Casimir bounds for Mn₁₁Ni₃ as a 14-site fragment of the square lattice

Sites 1, 5, 12 are Ni²⁺ (s = 1); sites 2, 3, 4, 6…11, 13, 14 are Mn²⁺ (s = 5/2). H = Σ J Sᵢ·Sⱼ over 18 bonds (model values, cm⁻¹):
J = 3 on 2–4, 3–4, 3–7, 4–8, 6–7, 6–10, 7–8, 7–11, 9–10, 10–11
J = 2 on 1–2, 1–3, 5–6, 5–9, 8–12, 11–12, 12–13, 12–14
Bound E₀, the lowest of its 9.8×10⁹ energies, by splitting H into solvable pieces.

Bounds, including those in the coupled state's steps, are rounded outwards (lower ones down, upper ones up). Gaps, the slack and its shares come from the printed numbers.

If H is a sum of pieces, E₀ is at least the sum of their lowest eigenvalues. S(A) sums the spins on the sites A, so S(A)² = Σ s(s+1) + 2Σ Sᵢ·Sⱼ. Two such spins of sizes a and b, coupled to c (written a ⊗ b → c), have S(A)·S(B) = [c(c+1) − a(a+1) − b(b+1)]/2. Images are under the 4 symmetries generated by (13 14) and (1 5)(2 9)(3 6)(4 10)(8 11).

Minimizing each bond, E₀ ≥ −8×2×1×(5/2 + 1) − 10×3×(5/2)×(5/2 + 1) = −318.5. That would need S₇·S(3,6,8,11) = −4×8.75 = −35, below its minimum −27.5.

A star is a site with some of its neighbours. A linear program shares the couplings among stars:
  3 S₇·S(3,6,8,11) ≥ −3×(5/2)×(10 + 1) = −82.5
  2 S₁₂·S(8,11,13,14) ≥ −2×1×(10 + 1) = −22
  3 S₄·S(2,3,8) ≥ −3×(5/2)×(15/2 + 1) = −63.75; likewise S₁₀·S(6,9,11)
  2 S₁·S(2,3) ≥ −2×1×(5 + 1) = −12; likewise S₅·S(6,9)
So E₀ ≥ −82.5 − 22 − 2×63.75 − 2×12 = −256. Bicliques such as S(1,4)·S(2,3) gain nothing.

Any state's mean energy bounds E₀ from above. A collinear state with 2, 3, 6, 8, 9, 11, 13, 14 down satisfies every bond and gives −10×18.75 − 8×5 = −227.5. In a coupled state Sᵢ acts as gᵢS(A) (projection theorem), with g = 1 at first. Joining A to B adds the energy K times the product S(A)·S(B), where K = Σ J gᵢgⱼ over the bonds between them:
  Align S(2,3) to 5: g = 1/2.
  Align S(5,10) to 7/2: g = 2/7 for s = 1 and 5/7 for s = 5/2.
  Align S(6,9,11) to 15/2: g = 1/3.
  Align S(13,14) to 5: g = 1/2.
  S₁ with S(2,3), 1 ⊗ 5 → 4: product (20 − 2 − 30)/2 = −6, K = 2×2×(1/2) = 2, energy −12; g scales by (2 − 6)/20 = −1/5 and 6/5.
  S(1,2,3) with S₈, 4 ⊗ 5/2 → 13/2: product (48.75 − 20 − 8.75)/2 = 10, K = 0, energy 0; g scales by (20 + 10)/48.75 = 8/13 and 5/13.
  S(5,10) with S(6,9,11), 7/2 ⊗ 15/2 → 4: product (20 − 15.75 − 63.75)/2 = −29.75, K = 2×2×(2/7)×(1/3) + 3×3×(1/3)×(5/7) = 53/21, energy −901/12; g scales by (15.75 − 29.75)/20 = −7/10 and 17/10.
  S(1,2,3,8) with S₄, 13/2 ⊗ 5/2 → 4: product (20 − 48.75 − 8.75)/2 = −18.75, K = 2×3×(24/65) + 3×(5/13) = 219/65, energy −3285/52; g scales by (48.75 − 18.75)/20 = 3/2 and −1/2.
  S(1,2,3,4,8) with S(5,6,9,10,11), 4 ⊗ 4 → 8: product (72 − 20 − 20)/2 = 16, K = 0, energy 0; g scales by 1/2 and 1/2.
  S(1…6,8,9,10,11) with S₇, 8 ⊗ 5/2 → 11/2: product (35.75 − 72 − 8.75)/2 = −22.5, K = 3×(18/65) + 2×3×(17/60) + 3×(15/52) = 883/260, energy −7947/104; g scales by (72 − 22.5)/35.75 = 18/13 and −5/13.
  S(1…11) with S(13,14), 11/2 ⊗ 5 → 21/2: product (120.75 − 35.75 − 30)/2 = 27.5, K = 0, energy 0; g scales by (35.75 + 27.5)/120.75 = 11/21 and 10/21.
  S(1…11,13,14) with S₁₂, 21/2 ⊗ 1 → 19/2: product (99.75 − 120.75 − 2)/2 = −11.5, K = 2×(495/2366) + 2×(187/910) + 2×2×(5/21) > 1.781797, energy < −20.4906.
So E₀ ≤ −12 − 901/12 − 3285/52 − 7947/104 − 20.4906 < −247.16, with S = 19/2.

method | certified E₀ | relative gap to −251.82
18 bonds | ≥ −318.50 | 26%
+ 50 stars | ≥ −256.00 | 1.7%
+ 5 bicliques | ≥ −256.00 | 1.7%
+ mixtures of S(A)², S(B)², S(A)·S(B) on pairs, ≤ 6 connected sites, stars or bicliques (2 s) | ≥ −256.00 | 1.7%
SDP, ⟨O†O⟩ ≥ 0 for O linear in the spins (44 moments, <0.1 s) | ≥ −329.44 | 31%
SDP, O quadratic (1707 moments, 3 s) | ≥ −252.09 | 0.11%
collinear | ≤ −227.50 | 9.7%
coupled | ≤ −247.16 | 1.9%
matrix-product state (80 multiplets kept, S = 19/2, 4 s) | ≤ −251.82 | 0

Uncertified ⟨Sᵢ·Sⱼ⟩, averaged over images, in the matrix-product state (coupled state in brackets): −3.02 (−2.92) on 1–2, −2.82 (−2.92) on 1–3, −7.16 (−7.00) on 2–4, −6.95 (−7.00) on 3–4, −6.72 (−6.30) on 3–7, −6.91 (−7.15) on 4–8, −6.77 (−6.43) on 7–8, −2.58 (−2.38) on 8–12, −2.77 (−2.74) on 12–13. The last split's slack, −251.82 + 256 = 4.18, divides among its pieces by how far their means in that state (from unrounded correlations) exceed their minima:
piece | mean | minimum | share with images
3 S₇·S(3,6,8,11) | −80.94 | −82.5 | 37%
3 S₄·S(2,3,8) | −63.07 | −63.75 | 33%
2 S₁·S(2,3) | −11.67 | −12 | 16%
2 S₁₂·S(8,11,13,14) | −21.41 | −22 | 14%